Two-electron density-matrix bounds for HMgAlH, (5e, 8o)

The model geometry is planar Cs, with these bond lengths in Å: Mg–Al 2.75; Mg–H1 1.69; Al–H2 1.50. Angles: Al–Mg–H1 180°, H2–Al–Mg 138°. H is the Coulomb Hamiltonian of 5 electrons in the 8 natural orbitals of a ²A′ CASSCF/cc-pVDZ solution, with 11 inner orbitals (9 a′, 2 a″) kept full. This finite model is defined by its integrals in double precision, and its lower bounds say nothing about the continuum.

Orbitals (Cs labels; main atomic weights; outer means beyond the valence shells):
1 (a′): σ(Al–H2); H2 1s 55%, Al 3p 28%
2 (a′): σ(Mg–H1); H1 1s 72%, Mg 3s 18%
3 (a′): on Al; Al 3p 80%, Al 3s 12%
4 (a′): σ*(Mg–H1); Mg 3s 35%, Mg 3p 25%, H1 1s 24%
5 (a′): σ*(Al–H2); Al 3p 36%, H2 1s 36%
6 (a″), 7 (a′), 8 (a″): outer

The determinant Φ with occupations |22100000⟩ and unpaired spins up lies at −442.6249 hartree. E is H's lowest doublet eigenvalue, in millihartree (mEh) from there, and −E will be called the correlation energy. How closely does each positivity condition bound E, and what does it forbid?

Energy bounds are rounded outwards (lower ones down, upper ones up). The gaps and percentages that follow come from the printed numbers, and are rounded down where marked ≥.

⟨H⟩ is linear in the one- and two-electron density matrices (the moments), so its minimum under conditions that every state obeys is a lower bound, here certified in interval arithmetic. The minimizing moments are called the optimum. With annihilators a, occupations n = a†a and their total N, ⟨B†B⟩ ≥ 0 for any linear combination B of monomials aa (D), a†a† (Q) or a†a (G). For aaa (T1) or a†aa (T2), the three-electron terms cancel in ⟨B†B + BB†⟩ ≥ 0. With S_z = S = 1/2, the sum rules are ⟨X(N↑ − 3)⟩ = ⟨X(N↓ − 2)⟩ = ⟨XS₊⟩ = 0 for X = 1 or a†a. They fix 3 ↑↑, 6 ↑↓ and 1 ↓↓ electron pairs, and 10, 30 and 15 hole pairs. The 1,596 distinct moments fill blocks of these sizes.
operators | A′ | A″
D, Q, ΔS_z = 0 | 40 | 24
D, Q, ΔS_z = ±1 | 16 | 12
G, ΔS_z = 0 | 80 | 48
G, ΔS_z = ±1 | 40 | 24
T1, ΔS_z = ±1/2 | 120 | 104
T1, ΔS_z = ±3/2 | 26 | 30
T2, ΔS_z = ±1/2 | 408 | 328
T2, ΔS_z = ±3/2 | 120 | 104

H couples Φ by V = 117 mEh to a function with occupations |20120000⟩ that lies Δ = 1044 above it, so those two alone reach about Δ/2 − √(V² + Δ²/4) = −13. Full CI (516 ²A′ functions) gives a state Ψ with the leading weights |22100000⟩ 0.967, |20120000⟩ 0.011, |02102000⟩ 0.0068, |02100200⟩ 0.0035, |20100020⟩ 0.0033, |20100002⟩ 0.0029 and occupations 1.974, 1.960, 1.000, 0.027, 0.018, 0.007, 0.007, 0.006. Ψ proves E ≤ −44.4138 and is numerically exact, so a lower bound's gap to that is its own slack. Among cheaper upper bounds, CISD (112 functions) gives −43.71, CISDT (310 functions) gives −43.73 and CISDTQ (477 functions) gives −44.4138, with excitations counted by orbital occupations.

In the ladder, Pauli caps each spin orbital at one electron. An eigenvalue is the least value of a condition's mean square over B with coefficients of norm 1, and the last column has those below −10⁻⁵ of the next two conditions, at each optimum.
conditions | E ≥ | gap | gap over −E | seconds | eigenvalues
D | −1706 | 1661.5862 | 3741% | 1.2 | Q −1.5, G −3.8
D+Pauli | −1122 | 1077.5862 | 2426% | 1.3 | Q −1.0, G −2.6
DQ | −59.29 | 14.8762 | 33% | 1.6 | G −0.067, T1 −0.038
DG | −44.6005 | 0.1867 | 0.42% | 2.0 | Q −0.0067, T1 −0.0068
DQG | −44.5766 | 0.1628 | 0.37% | 2.0 | T1 −0.00043, T2 −0.0018
DQG+T1 | −44.4909 | 0.0771 | 0.17% | 3.5 | T2 −0.0016
DQG+T2 | −44.4146 | 0.0008 | 0.0018% | 26 | –
DQG+T1+T2 | −44.4145 | 0.0007 | 0.0016% | 29 | –

D alone lets orbital 1 [σ(Al–H2)] hold 2.39 electrons, and Pauli closes 35% of the D gap.

The D+Pauli optimum violates Q, for example on orbital 1 [σ(Al–H2)]. For B = a†₁↑a†₁↓, B†B = (1−n₁↑)(1−n₁↓) = 1 − n₁↑ − n₁↓ + n₁↑n₁↓ has the mean 0.012 in Ψ, but −0.851 in that optimum. In all, Q closes 99% of the D+Pauli gap. Imposing this inequality alone gives E ≥ −780, or 32% of the gain from Q.

The DQ optimum violates G, for example on orbitals 1 [σ(Al–H2)] and 2 [σ(Mg–H1)]. For B = a†₁↑a₂↑, B†B = (1−n₁↑)n₂↑ = n₂↑ − n₁↑n₂↑ has the mean 0.013 in Ψ, but −0.017 in that optimum. In all, G closes 99% of the DQ gap. Imposing this inequality alone gives E ≥ −59.15, or 1.0% of the gain from G. All of G on these 2 orbitals gives E ≥ −54.79, or 31% of that gain.

The DG optimum violates Q, for example on orbitals 1 [σ(Al–H2)], 2 [σ(Mg–H1)], 4 [σ*(Mg–H1)] and 5 [σ*(Al–H2)]. Take B₁ = a†₅↑a†₅↓, B₂ = a†₄↑a†₄↓, B₃ = a†₂↑a†₂↓ and B₄ = a†₁↑a†₁↓.
rounded mean of | Ψ | DG
B₁†B₁ = (1−n₅↑)(1−n₅↓) = 1 − n₅↑ − n₅↓ + n₅↑n₅↓ | 0.9893 | 0.9892
B₂†B₂ = (1−n₄↑)(1−n₄↓) = 1 − n₄↑ − n₄↓ + n₄↑n₄↓ | 0.9849 | 0.9850
B₃†B₃ = (1−n₂↑)(1−n₂↓) = 1 − n₂↑ − n₂↓ + n₂↑n₂↓ | 0.0193 | 0.0187
B₄†B₄ = (1−n₁↑)(1−n₁↓) = 1 − n₁↑ − n₁↓ + n₁↑n₁↓ | 0.0124 | 0.0120
B₁†B₂ = a₅↓a₅↑a†₄↑a†₄↓ = a†₄↑a†₄↓a₅↓a₅↑ | 0.0013 | 0.0019
B₁†B₃ = a₅↓a₅↑a†₂↑a†₂↓ = a†₂↑a†₂↓a₅↓a₅↑ | −0.0066 | −0.0100
B₁†B₄ = a₅↓a₅↑a†₁↑a†₁↓ = a†₁↑a†₁↓a₅↓a₅↑ | −0.0827 | −0.0820
B₂†B₃ = a₄↓a₄↑a†₂↑a†₂↓ = a†₂↑a†₂↓a₄↓a₄↑ | −0.1068 | −0.1068
B₂†B₄ = a₄↓a₄↑a†₁↑a†₁↓ = a†₁↑a†₁↓a₄↓a₄↑ | −0.0092 | −0.0129
B₃†B₄ = a₂↓a₂↑a†₁↑a†₁↓ = a†₁↑a†₁↓a₂↓a₂↑ | 0.0006 | −0.0051
For B = B₁ + B₂ + 8B₃ + 9B₄, the last column gives ⟨B†B⟩ = 0.9892 + 0.9850 + 64×0.0187 + 81×0.0120 + 2×0.0019 − 16×0.0100 − 18×0.0820 − 16×0.1068 − 18×0.0129 − 144×0.0051 = −0.1646, against 0.8342 in Ψ. In all, Q closes 13% of the DG gap. Imposing this 4×4 block alone gains next to nothing. All of Q on these 4 orbitals gives E ≥ −44.6001, or 1.7% of the gain from Q.

The DQG optimum violates T1, for example on orbitals 1 [σ(Al–H2)], 2 [σ(Mg–H1)], 4 [σ*(Mg–H1)], 5 [σ*(Al–H2)] and 6 [outer]. Take B₁ = a₆↓a₅↑a₂↑, B₂ = a₆↓a₄↑a₁↑ and B₃ = a₆↓a₅↑a₁↑ (braces are anticommutators).
rounded mean of | Ψ | DQG
{B₁†, B₁} = n₂↑n₅↑n₆↓ + (1−n₂↑)(1−n₅↑)(1−n₆↓) = 1 − n₂↑ − n₅↑ − n₆↓ + n₂↑n₅↑ + n₂↑n₆↓ + n₅↑n₆↓ | 0.01870 | 0.01594
{B₂†, B₂} = n₁↑n₄↑n₆↓ + (1−n₁↑)(1−n₄↑)(1−n₆↓) | 0.00821 | 0.00804
{B₃†, B₃} = n₁↑n₅↑n₆↓ + (1−n₁↑)(1−n₅↑)(1−n₆↓) | 0.00096 | 0.00083
{B₁†, B₂} = [n₆↓ + (1−n₆↓)]a†₂↑a†₅↑a₄↑a₁↑ = a†₂↑a†₅↑a₄↑a₁↑ | −0.00057 | −0.00040
{B₁†, B₃} = [n₅↑n₆↓ − (1−n₅↑)(1−n₆↓)]a†₂↑a₁↑ = −(1 − n₅↑ − n₆↓)a†₂↑a₁↑ | −0.00157 | −0.00132
{B₂†, B₃} = [n₁↑n₆↓ − (1−n₁↑)(1−n₆↓)]a†₄↑a₅↑ = −(1 − n₁↑ − n₆↓)a†₄↑a₅↑ | −0.00251 | −0.00248
For B = B₁ + 3B₂ + 9B₃, the last column gives ⟨B†B + BB†⟩ = 0.01594 + 9×0.00804 + 81×0.00083 − 6×0.00040 − 18×0.00132 − 54×0.00248 = −0.00455, against 0.00313 in Ψ. In all, T1 closes 53% of the DQG gap. Imposing this 3×3 block alone gives E ≥ −44.5736, or 3.5% of the gain from T1. All of T1 on these 5 orbitals gives E ≥ −44.5506, or 30% of that gain.

The DQG optimum violates T2, for example on orbitals 4 [σ*(Mg–H1)], 5 [σ*(Al–H2)] and 7 [outer]. Take B₁ = a†₄↓a₇↓a₅↑ and B₂ = a†₇↑a₅↑a₄↑.
rounded mean of | Ψ | DQG
{B₁†, B₁} = (1−n₄↓)n₅↑n₇↓ + n₄↓(1−n₅↑)(1−n₇↓) = n₄↓ − n₄↓n₅↑ − n₄↓n₇↓ + n₅↑n₇↓ | 0.0120 | 0.0128
{B₂†, B₂} = n₄↑n₅↑(1−n₇↑) + (1−n₄↑)(1−n₅↑)n₇↑ | 0.0035 | 0.0023
{B₁†, B₂} = −[n₅↑ + (1−n₅↑)]a†₇↑a†₇↓a₄↓a₄↑ = −a†₇↑a†₇↓a₄↓a₄↑ | −0.0064 | −0.0064
In the last column the cross term's size exceeds the Cauchy–Schwarz limit √(0.0128×0.0023) = 0.0054. For B = B₁ + 2B₂, ⟨B†B + BB†⟩ = 0.0128 + 4×0.0023 − 4×0.0064 = −0.0036, against 0.0004 in Ψ. In all, T2 closes 99.5% of the DQG gap. Imposing this 2×2 block alone gives E ≥ −44.5756, or 0.6% of the gain from T2. All of T2 on these 3 orbitals gives E ≥ −44.5744, or 1.4% of that gain.

T2 closes 99.1% of the DQG+T1 gap. Its eigenvalue −0.0016 at that optimum belongs to B = 0.45 n₅↑a₁↓ + 0.41 n₅↓a₁↓ − 0.39 n₁↑a₁↓ + 0.34 n₂↑a₁↓ − 0.24 n₇↑a₁↓ + …

The optima's moments, here and above, are uncertified. In this selection, n with no arrow counts both spins.
rounded mean of | Ψ | DQG+T1+T2 | DQG+T1 | DQG | DQ
n₁ | 1.974 | 1.974 | 1.974 | 1.974 | 1.970
n₂ | 1.960 | 1.960 | 1.960 | 1.960 | 1.964
n₃ | 1.000 | 1.000 | 1.000 | 1.000 | 0.980
n₄ | 0.027 | 0.027 | 0.027 | 0.027 | 0.028
n₅ | 0.018 | 0.018 | 0.018 | 0.018 | 0.021
n₆ | 0.007 | 0.007 | 0.007 | 0.008 | 0.012
n₇ | 0.007 | 0.007 | 0.007 | 0.007 | 0.017
n₈ | 0.006 | 0.006 | 0.006 | 0.006 | 0.008
a†₄↑a†₄↓a₂↓a₂↑ | −0.107 | −0.107 | −0.107 | −0.107 | −0.115
a†₅↑a†₅↓a₁↓a₁↑ | −0.083 | −0.083 | −0.083 | −0.082 | −0.113
a†₆↑a†₆↓a₁↓a₁↑ | −0.059 | −0.059 | −0.059 | −0.060 | −0.097

So −44.4145 ≤ E ≤ −44.4138. CISD provably holds at least 43.71/44.5766 ≥ 98.0% of the correlation energy by DQG, and 43.71/44.4145 ≥ 98.4% by DQG+T1+T2.